Boundary terms in a cluster bound for the symmetric periodic Anderson model on the square lattice at n = 2

Spin-½ electrons move on an infinite two-dimensional lattice. Each site i also has a second orbital, labelled i′. The bond vectors, in the lattice basis, are (1,0), (0,1). Each site has four bonds.

  H = −Σ_bonds t T_ij + Σ_sites [(U₂/2) q_i′² − v T_ii′],

with T_ij = Σ_σ (c†_iσ c_jσ + h.c.) and q_i = n_i − 1. Here t = 1, U₂ = 6 and v = 2. There are n = 2 electrons per site, and e is the ground-state energy per site.

Take the cluster 00 01 10, with sites numbered 1 to 3 in that order. Sites are named by position, so 10 is the site at (1,0). Which equalities between the means of equivalent operators raise its lower bound on e most, starting from equal weights?

Bounds are rounded outwards (lower ones down, upper ones up). Gaps and percentages come from the printed numbers.

Averaging a ground state over the lattice's symmetries keeps its energy and gives equivalent terms equal means. So if a cluster operator h has the same total coefficient, for each type of term, as one cell of H, then e = ⟨h⟩, which is at least the lowest level λ of h over all sectors of particle number and Sᶻ. Particle–hole symmetry makes a chemical potential unnecessary. A cluster's means refer to the lowest state of h, or to a mixture if there are several. The cluster has the bonds 12 13. Equal weights give
  h = −(2/3)(T_11′ + T_22′ + T_33′) − (T_12 + T_13) + (q_1′² + q_2′² + q_3′²),
and e ≥ −4.1821. The largest sector has 400 states. Some of the means that should agree are (uncertified)
  q_1′² 0.165, q_2′² 0.251;
  T_11′ 0.960, T_22′ 1.403.

Upper bounds come from trial states. Uncorrelated sites, filled at random so as to minimize just the on-site terms, have energy about −2.7720. A Hartree–Fock state in a doubled cell (local spins up to 0.25 per orbital, hardly any net spin) gives e ≤ −2.9921. Separate strips holding 4/5 of the bonds, in matrix-product states of bond dimension 120, give e ≤ −3.1696. A gap is the distance from a lower bound to −3.1696, relative to the energy −2.7720 + 3.1696 = 0.3976 gained over the uncorrelated sites.

If operators F and G are equivalent in the lattice, a multiple of F − G may be added to h, and the best one forces ⟨F⟩ = ⟨G⟩. Below, operators are averaged over the permutations generated by (2 3). We write S_i for the spin at i, X_ij = Σ_σ (c†_iσ c_jσ + h.c.)(n_i,−σ − ½), Y_ij = Σ_σ (c†_iσ c_jσ + h.c.)(n_i,−σ − n_j,−σ)², S_ij = ½ c†_i σ c_j + h.c. (σ being the Pauli matrices) and R_kij = c†_k↑ c†_k↓ (c_i↓ c_j↑ + c_j↓ c_i↑) + h.c. For the five types of operator whose means disagree most, among simple ones on up to three orbitals, imposing just the most violated relation gives
  Y_22′ − Y_11′, with mean 0.510: e ≥ −3.9545;
  T_22′ − T_11′, with mean 0.443: e ≥ −4.0457;
  q_1² T_22′ − q_2² T_11′, with mean 0.292: e ≥ −4.0340;
  S_1·S_1′ − S_2·S_2′, with mean 0.149: e ≥ −4.0435;
  R_212′ − R_11′2, with mean 0.126: e ≥ −4.1355.
Each step below makes such trials and keeps the best, reoptimizing all coefficients. An arrow is a translation, and ~ another symmetry.
step | F | G | their sites | ⟨F⟩, ⟨G⟩ before | both after | lower bound | its rise as a share of the starting gap
1 | Y_22′ | Y_11′ | 01 → 00 | 1.185, 0.675 | 1.053 | −3.9545 | 22%
2 | S_1·S_1′ | S_2·S_2′ | 00 → 01 | −0.226, −0.415 | −0.245 | −3.8846 | 6.9%
3 | X_1′2 | X_2′1 | 00 01 ~ 01 00 | 0.127, 0.072 | 0.100 | −3.8700 | 1.4%
4 | T_22′ | T_11′ | 01 → 00 | 1.255, 1.205 | 1.250 | −3.8641 | 0.6%
5 | S_2′·S_1′2 | S_1′·S_12′ | 01 00 ~ 00 01 | 0.333, 0.271 | 0.221 | −3.8557 | 0.8%
6 | R_212′ | R_11′2 | 01 00 ~ 00 01 | 0.322, 0.300 | 0.307 | −3.8527 | 0.3%
7 | q_2′ T_1′2 | q_1′ T_12′ | 01 00 ~ 00 01 | 0.136, 0.124 | 0.108 | −3.8512 | 0.1%
8 | q_2² S_1′·S_2′ | q_1² S_1′·S_2′ | 01 00 ~ 00 01 | −0.076, −0.086 | −0.110 | −3.8505 | 0.1%
9 | q_1′² T_12 | q_2′² T_12 | 00 01 ~ 01 00 | 0.159, 0.152 | 0.154 | −3.8487 | 0.2%

At step 2 the largest mismatch, 0.242 between q_1² T_22′ and q_2² T_11′, would have gained 0.0313, against 0.0699 for the one kept. Steps 1, 2, 3, 5, 6, 7, 8 and 9 bring in operators that h did not contain. Rounded to three decimals, the final certificate adds to h
  0.128(Y_22′ − Y_11′) + 0.565(S_1·S_1′ − S_2·S_2′) + 1.046(X_1′2 − X_2′1) + 0.47(T_22′ − T_11′) + 0.217(S_2′·S_1′2 − S_1′·S_12′) + 0.422(R_212′ − R_11′2) + 0.387(q_2′ T_1′2 − q_1′ T_12′) + 0.171(q_2² S_1′·S_2′ − q_1² S_1′·S_2′) + 0.554(q_1′² T_12 − q_2′² T_12).
With 0, 1, 2, … electrons the lowest levels are about 3.00, 0.49, −2.19, −2.99, −3.75, −3.849, −3.849, −3.849, −3.75, −2.99, −2.19, 0.49, 3.00. The proved minimum gives e ≥ −3.8488. A separate certificate, not shown, has less rounded coefficients, and its own minimum over all particle numbers gives −3.8487.

Optimizing the weights of H's terms imposes 2 relations and gives −3.9181. Whole families (on any orbitals, primed or not), with P_ij = c†_i↑ c†_i↓ c_j↓ c_j↑ + h.c., add to that:
family | more relations | lower bound | share of that gap closed
+ X_ij | 2 | −3.8601 | 7.7%
+ q_k² S_i·S_j | 6 | −3.8712 | 6.3%
+ q_k² T_ij | 4 | −3.8716 | 6.2%
+ S_i·S_j | 2 | −3.8819 | 4.8%
+ P_ij | 2 | −3.8963 | 2.9%
+ Y_ij | 1 | −3.9013 | 2.2%
+ q_i² | 1 | −3.9019 | 2.2%
+ q_i² q_j² | 2 | −3.9023 | 2.1%
+ S_k·S_ij | 2 | −3.9026 | 2.1%
+ q_i q_j | 2 | −3.9036 | 1.9%
+ R_kij | 2 | −3.9173 | 0.1%
+ q_k T_ij | 2 | −3.9176 | 0.1%
+ the families on up to two orbitals together | 12 | −3.8466 | 10%
+ the families on up to three orbitals together | 28 | −3.8430 | 10%
The first eight families' largest mismatches at the optimized weights are X_21′ 0.145 against X_12′ 0.028; q_2² S_1·S_1′ −0.045 against q_1² S_2·S_2′ −0.131; q_1² T_22′ 0.537 against q_2² T_11′ 0.357; S_1·S_1′ −0.233 against S_2·S_2′ −0.319; P_12′ −0.003 against P_1′2 −0.027; Y_22′ 1.028 against Y_11′ 0.921; q_1² 0.465 against q_2² 0.373; q_1² q_2′² 0.097 against q_1′² q_2² 0.067.
The last row took 0.6 s from a warm start, and the nine chosen relations reach 98% of its gain over their starting point.

The gap 0.6734 of the best bound splits among the terms of H by the difference of their uncertified means:
term | coefficient per site | mean in the bound | in the best trial state | part of the gap
q_i′² | 3 | 0.2174 | 0.3001 | 0.248
T_ii′ | −2 | 1.2407 | 1.6751 | −0.869
T_ij | −2 | 1.0070 | 0.3598 | 1.294

Result: −3.8430 ≤ e ≤ −3.1696, a gap of 169%. The lower bound comes from adding the families on up to three orbitals together, by a separate certificate that is not shown. The best mean-field energy found, −2.9921, is too high by 0.1775 to 0.8509.